An electron in an island with two mirror planes and 9 facets

In nm, the crystal is cut out by z ≥ 0, x + y ≤ 5, x + z ≤ 5 and y + z ≤ 4, with their images under sign changes of x and y. Bound the lowest eigenvalue λ of the continuum −∇² with hard walls, and the confinement energy 38.1λ/m meV for an effective mass of m = 0.2 electron masses.

Bounds are rounded outwards (lower ones down, upper ones up). Gaps, percentages and energies in meV come from the printed bounds.

facet | copies | corners | area | distance from (0, 0, 2) | copies×area/distance
z = 0 | 1 | (−1, −4, 0), (1, −4, 0), (5, 0, 0), (1, 4, 0), (−1, 4, 0), (−5, 0, 0) | 48 | 2 | 24
x + y = 5 | 4 | (5, 0, 0), (1, 4, 0), (3, 2, 2) | 4√2 | 5√2/2 | 32/5
x + z = 5 | 2 | (5, 0, 0), (3, 2, 2), (1, 0, 4), (3, −2, 2) | 8√2 | 3√2/2 | 32/3
y + z = 4 | 2 | (−1, 4, 0), (−3, 2, 2), (−1, 0, 4), (1, 0, 4), (3, 2, 2), (1, 4, 0) | 16√2 | √2 | 32

The volume is 32 + 80/3 + 16 + 64/3 = 96, and a ball of that volume has a lower level (Faber–Krahn), so λ ≥ 1.223. A trial state that is constant on scaled copies of the surface gives λ ≤ π²Σ(area/distance)/(3×volume) ≈ π²×73.067/(3×96.000), at most 2.504.

The section at height z has the area S = 48 − 4z − 4z² for 0 ≤ z ≤ 2 and 80 − 36z + 4z² for 2 ≤ z ≤ 4. By Faber–Krahn in the plane it costs at least V = (2.4048255…)²π/S, so the lowest level of −f″ + Vf is a lower bound. With each slab's least V, integrate −f″ + Vf = 1.43f downwards from f(4) = 0:

down to z | largest S | V ≥ | −f′/f
3.75 | 1.250 | 14.5 | 5.03
3.5 | 3.000 | 6.05 | 2.83
3.25 | 5.250 | 3.46 | 1.98
3 | 8.000 | 2.27 | 1.47
2.75 | 11.25 | 1.61 | 1.11
2.5 | 15.00 | 1.21 | 0.824
2.25 | 19.25 | 0.943 | 0.580
2 | 24.00 | 0.757 | 0.357
1.75 | 28.75 | 0.631 | 0.141
1.5 | 33.00 | 0.550 | −0.080
1.25 | 36.75 | 0.494 | −0.326
1 | 40.00 | 0.454 | −0.627
0.75 | 42.75 | 0.424 | −1.05
0.5 | 45.00 | 0.403 | −1.80
0.25 | 46.75 | 0.388 | −3.82
0 | 48.00 | 0.378 | −169

With no node, λ ≥ 1.43. Among states even under x → −x and y → −y, Liu's Crouzeix–Raviart bound (11094 faces) puts the first two levels above 1.63 and 3.01. Given the second, Lehmann–Goerisch turns each Ritz upper bound into a lower one, here with polynomials on 50 tetrahedra:

degree | functions | lower | upper | gap/upper | time
2 | 59 | 1.71 | 1.91 | 10% | 10 ms
3 | 206 | 1.8232 | 1.8265 | 0.18% | 20 ms
4 | 498 | 1.82491 | 1.82541 | 0.027% | 50 ms
6 | 1717 | 1.825205 | 1.825229 | 0.0013% | 0.3 s

With 1.825205 ≤ λ ≤ 1.825229, the energy is 347.701 to 347.707 meV, of which Faber–Krahn proves 67% and the slices 78%. The lowest level that is odd under x → −x lies in [2.6072, 2.6089], by the same method, so it is 148.96 to 149.30 meV higher. The lowest level that is odd under y → −y lies in [3.3350, 3.3426], by the same method, so it is 287.6 to 289.1 meV higher.